Frustrating spins 1 on a doubly bridged pair of triangles

All 6 sites have spin s = 1. H = Σ J Sᵢ·Sⱼ over 8 bonds:
J = 3 on 1–2, 2–3, 4–6, 5–6
J = 2 on 2–5
J = x on 1–3, 3–4, 4–5
As x rises from 0, bound the first point x* at which the ground state's total spin changes.

Bounds are rounded outwards (lower ones down, upper ones up), and the intercepts and slopes of the states' lines are rounded up. Percentages come from the printed bounds.

Write H = A + xB. For x ≤ 0, Lieb–Mattis applies to the sublattices {1,3,4,5} and {2,6}, of spins 4×1 = 4 and 2×1 = 2, so S = 2. Let E be the lowest energy with S = 2, and F that of the other 6 sectors. Certified diagonalization (<0.1 s) gives, at x = 0:
S | multiplets | energy ≥ | slope ⟨B⟩ ≤
0 | 15 | −16.775 | 0.743
1 | 36 | −18.144 | 1.027
2 | 40 | −19.436 | 2.693
3 | 29 | −13.901 | 2.783
4 | 15 | −6.393 | 2.874
5 | 5 | 2.803 | 2.888
The one sector left out has energy ≥ 13.999.

Split B into solvable pieces, with S(…) summing spins:
  S₄·S(3,5) ≥ −1×(2 + 1) = −3
  S₁·S₃ ≥ −1×(1 + 1) = −2
So B ≥ −3 − 2 = −5. By Weyl, F ≥ −18.144 − 5x while E's state at x = 0 gives E ≤ −19.435 + 2.693x, so x* ≥ 1.291/7.693 ≥ 0.167.

E and F are concave, so they lie above their chords and below their states' lines ⟨A⟩ + x⟨B⟩. The spin holds while one of E's lines is under F's chords, and has changed once one of F's lines is under E's chords. A coarse scan first finds the spin changed at x = 1, so start there.
x = 1: E ≥ −16.873 with line −19.231 + 2.36x, and F ≥ −17.823 (S = 1) with line −17.544 − 0.277x.
  −19.435 + 2.693x minus F's chord is −1.291 at 0 and 1.081 at 1, so x* ≥ 1×1.291/2.372 ≥ 0.54.
  −17.544 − 0.277x minus E's chord is 1.892 at 0 and −0.948 at 1, so x* ≤ 1×1.892/2.84 ≤ 0.67.
x = 0.6: E ≥ −17.859 with line −19.387 + 2.55x, and F ≥ −17.791 (S = 1) with line −17.881 + 0.152x.
  [0, 0.6] is safe: at worst, at 0.6, −17.857 < −17.791.
  −19.387 + 2.55x minus F's chord is −0.066 at 0.6 and 0.986 at 1, so x* ≥ 0.6 + 0.4×0.066/1.052 ≥ 0.6250.
  −17.881 + 0.152x minus E's chord is 0.0692 at 0.6 and −0.856 at 1, so x* ≤ 0.6 + 0.4×0.0692/0.9252 ≤ 0.6300.
x = 0.632: E ≥ −17.7769 with line −19.3809 + 2.5382x, and F ≥ −17.7867 (S = 1) with line −17.8557 + 0.1094x.
  −19.3809 + 2.5382x minus F's chord is −0.06698 at 0.6 and 0.0099424 at 0.632, so x* ≥ 0.6 + 0.032×0.06698/0.0769224 ≥ 0.6278.
  −17.8557 + 0.1094x minus E's chord is 0.06894 at 0.6 and −0.0096592 at 0.632, so x* ≤ 0.6 + 0.032×0.06894/0.0785992 ≤ 0.6281.

So 0.6278 ≤ x* ≤ 0.6281. The width is 0.048% of the lower end, and Weyl's bound reached 27% of that end. To first order in x, S = 1 would cross at (−18.144 + 19.436)/(2.693 − 1.027) ≈ 0.776. Classical spins start to cant near 0.516. Further diagonalization finds a ground state with S = 1 at x = 0.63 and 1; S = 0 at x = 2, 3 and 4; S = 1 at x = 6 and 10; S = 2 at x = 20.